Concavity in a coupling for the quantum Fredrickson–Andersen model on an octahedron

The bonds ⟨ij⟩ are 1–2, 1–3, 1–4, 1–5, 2–3, 2–4, 2–6, 3–5, 3–6, 4–5, 4–6, 5–6. Each site is 0 or 1 (excited, at energy δ), and at least one is excited. A site flips with amplitude −g times its number of excited neighbours. Bound the lowest eigenvalue E(δ) over the whole range given, and at its midpoint the ground-state mean O of dH/dδ, which is the number of excited sites.
  (a) g = 1; 5 ≤ δ ≤ 7
  (b) g = 1; 0 ≤ δ ≤ 6
  (c) g = 1; 2 ≤ δ ≤ 4

Bounds are rounded outwards (lower ones down, upper ones up). Percentages come from the rounded numbers as printed.

(a) No off-diagonal element is positive, so by Perron–Frobenius some ground state is nonnegative and has every symmetry. Up to the site permutations (1 2 3 6 5 4), (1 6) and (1 2 6 5), the amplitudes (with their weights) are ψ₁ on 100000 (6), ψ₂ on 110000 (12), ψ₃ on 100001 (3), ψ₄ on 111000 (8), ψ₅ on 110010 (12), ψ₆ on 111100 (12), ψ₇ on 110011 (3), ψ₈ on 111110 (6), ψ₉ on 111111 (1). The weight w counts the configurations that share an amplitude. H is symmetric for the squared norm Σ wψ², and ⟨H⟩ = Σ wψ(Hψ)/Σ wψ². On the amplitudes, H acts as
  (Hψ)₁ = δψ₁ − 4ψ₂
  (Hψ)₂ = −2ψ₁ + 2δψ₂ − 4ψ₄ − 2ψ₅
  (Hψ)₃ = 2δψ₃ − 8ψ₅
  (Hψ)₄ = −6ψ₂ + 3δψ₄ − 6ψ₆
  (Hψ)₅ = −2ψ₂ − 2ψ₃ + 3δψ₅ − 6ψ₆ − 2ψ₇
  (Hψ)₆ = −4ψ₄ − 6ψ₅ + 4δψ₆ − 6ψ₈
  (Hψ)₇ = −8ψ₅ + 4δψ₇ − 8ψ₈
  (Hψ)₈ = −12ψ₆ − 4ψ₇ + 5δψ₈ − 4ψ₉
  (Hψ)₉ = −24ψ₈ + 6δψ₉

For any positive ψ, the lowest level is a weighted average of the entry-by-entry ratios Hψ/ψ, as the overlap of ψ with that nonnegative ground state shows. So the least ratio is a lower bound (Barta). Barta's bound at the two ends:
  at δ = 5, ψ = (57, 35, 24, 26, 22, 19, 18, 16, 14) gives Hψ = (145, 88, 64, 66, 62, 48, 56, 44, 36) and E ≥ 88/35 ≥ 2.51
  at δ = 7, ψ = (52, 18, 5, 9, 5, 4, 3, 3, 2) gives Hψ = (292, 102, 30, 57, 29, 28, 20, 37, 12) and E ≥ 73/13 ≥ 5.61
A minimum of linear functions is concave, so in between E lies above the chord through these bounds: E ≥ −5.24 + 1.55δ.

The trial state (15, 6, 2, 4, 2, 2, 1, 1, 1) gives
  E ≤ [−2160 − 3600 − 96 − 1536 − 720 − 816 − 72 − 192 − 24 + (1350 + 864 + 24 + 384 + 144 + 192 + 12 + 30 + 6)δ]/(1350 + 432 + 12 + 128 + 48 + 48 + 3 + 6 + 1) = (−9216 + 3006δ)/2028,
so 4.060 ≤ E(6) ≤ 4.35. The midpoint's ground state is a trial state at both ends, so E(midpoint ± s) ≤ E(midpoint) ± sO. Thus (5.61 − 4.35) ≤ O ≤ (4.35 − 2.51), or 1.260 ≤ O ≤ 1.840. Numerically (uncertified) E(6) ≈ 4.312 and O ≈ 1.479, so the range is 39% of |O|.

(b) Now
  (Hψ)₁ = δψ₁ − 4ψ₂
  (Hψ)₂ = −2ψ₁ + 2δψ₂ − 4ψ₄ − 2ψ₅
  (Hψ)₃ = 2δψ₃ − 8ψ₅
  (Hψ)₄ = −6ψ₂ + 3δψ₄ − 6ψ₆
  (Hψ)₅ = −2ψ₂ − 2ψ₃ + 3δψ₅ − 6ψ₆ − 2ψ₇
  (Hψ)₆ = −4ψ₄ − 6ψ₅ + 4δψ₆ − 6ψ₈
  (Hψ)₇ = −8ψ₅ + 4δψ₇ − 8ψ₈
  (Hψ)₈ = −12ψ₆ − 4ψ₇ + 5δψ₈ − 4ψ₉
  (Hψ)₉ = −24ψ₈ + 6δψ₉

Barta's bound at the two ends:
  at δ = 0, ψ = (2, 5, 8, 11, 14, 23, 27, 39, 59) gives Hψ = (−20, −76, −112, −168, −218, −362, −424, −620, −936) and E ≥ −620/39 ≥ −15.90
  at δ = 6, ψ = (60, 26, 11, 15, 10, 8, 7, 6, 5) gives Hψ = (256, 112, 52, 66, 44, 36, 40, 36, 36) and E ≥ 64/15 ≥ 4.26
The chord gives E ≥ −15.9 + 3.36δ.

The trial state (4, 6, 8, 8, 9, 10, 11, 12, 14) gives
  E ≤ [−576 − 4176 − 1728 − 6144 − 11880 − 18960 − 5544 − 15840 − 4032 + (96 + 864 + 384 + 1536 + 2916 + 4800 + 1452 + 4320 + 1176)δ]/(96 + 432 + 192 + 512 + 972 + 1200 + 363 + 864 + 196) = (−68880 + 17544δ)/4827,
so −5.820 ≤ E(3) ≤ −3.36. The ends then give (4.26 + 3.36)/3 ≤ O ≤ (−3.36 + 15.9)/3, or 2.540 ≤ O ≤ 4.180. Numerically E(3) ≈ −3.372 and O ≈ 3.638, so the range is 45% of |O|.

(c) Now
  (Hψ)₁ = δψ₁ − 4ψ₂
  (Hψ)₂ = −2ψ₁ + 2δψ₂ − 4ψ₄ − 2ψ₅
  (Hψ)₃ = 2δψ₃ − 8ψ₅
  (Hψ)₄ = −6ψ₂ + 3δψ₄ − 6ψ₆
  (Hψ)₅ = −2ψ₂ − 2ψ₃ + 3δψ₅ − 6ψ₆ − 2ψ₇
  (Hψ)₆ = −4ψ₄ − 6ψ₅ + 4δψ₆ − 6ψ₈
  (Hψ)₇ = −8ψ₅ + 4δψ₇ − 8ψ₈
  (Hψ)₈ = −12ψ₆ − 4ψ₇ + 5δψ₈ − 4ψ₉
  (Hψ)₉ = −24ψ₈ + 6δψ₉

Barta's bound at the two ends:
  at δ = 2, ψ = (6, 12, 17, 19, 23, 30, 33, 40, 50) gives Hψ = (−36, −86, −116, −138, −166, −214, −240, −292, −360) and E ≥ −73/10 = −7.3
  at δ = 4, ψ = (1, 1, 1, 1, 1, 1, 1, 1, 1) gives Hψ = (0, 0, 0, 0, 0, 0, 0, 0, 0) and E ≥ 0
The chord gives E ≥ −14.6 + 3.65δ.

The trial state (4, 6, 8, 8, 9, 10, 11, 12, 14) gives
  E ≤ [−576 − 4176 − 1728 − 6144 − 11880 − 18960 − 5544 − 15840 − 4032 + (96 + 864 + 384 + 1536 + 2916 + 4800 + 1452 + 4320 + 1176)δ]/(96 + 432 + 192 + 512 + 972 + 1200 + 363 + 864 + 196) = (−68880 + 17544δ)/4827,
so −3.650 ≤ E(3) ≤ −3.36. The ends then give (3.36) ≤ O ≤ (−3.36 + 7.3), or 3.360 ≤ O ≤ 3.940. Numerically E(3) ≈ −3.372 and O ≈ 3.638, so the range is 16% of |O|.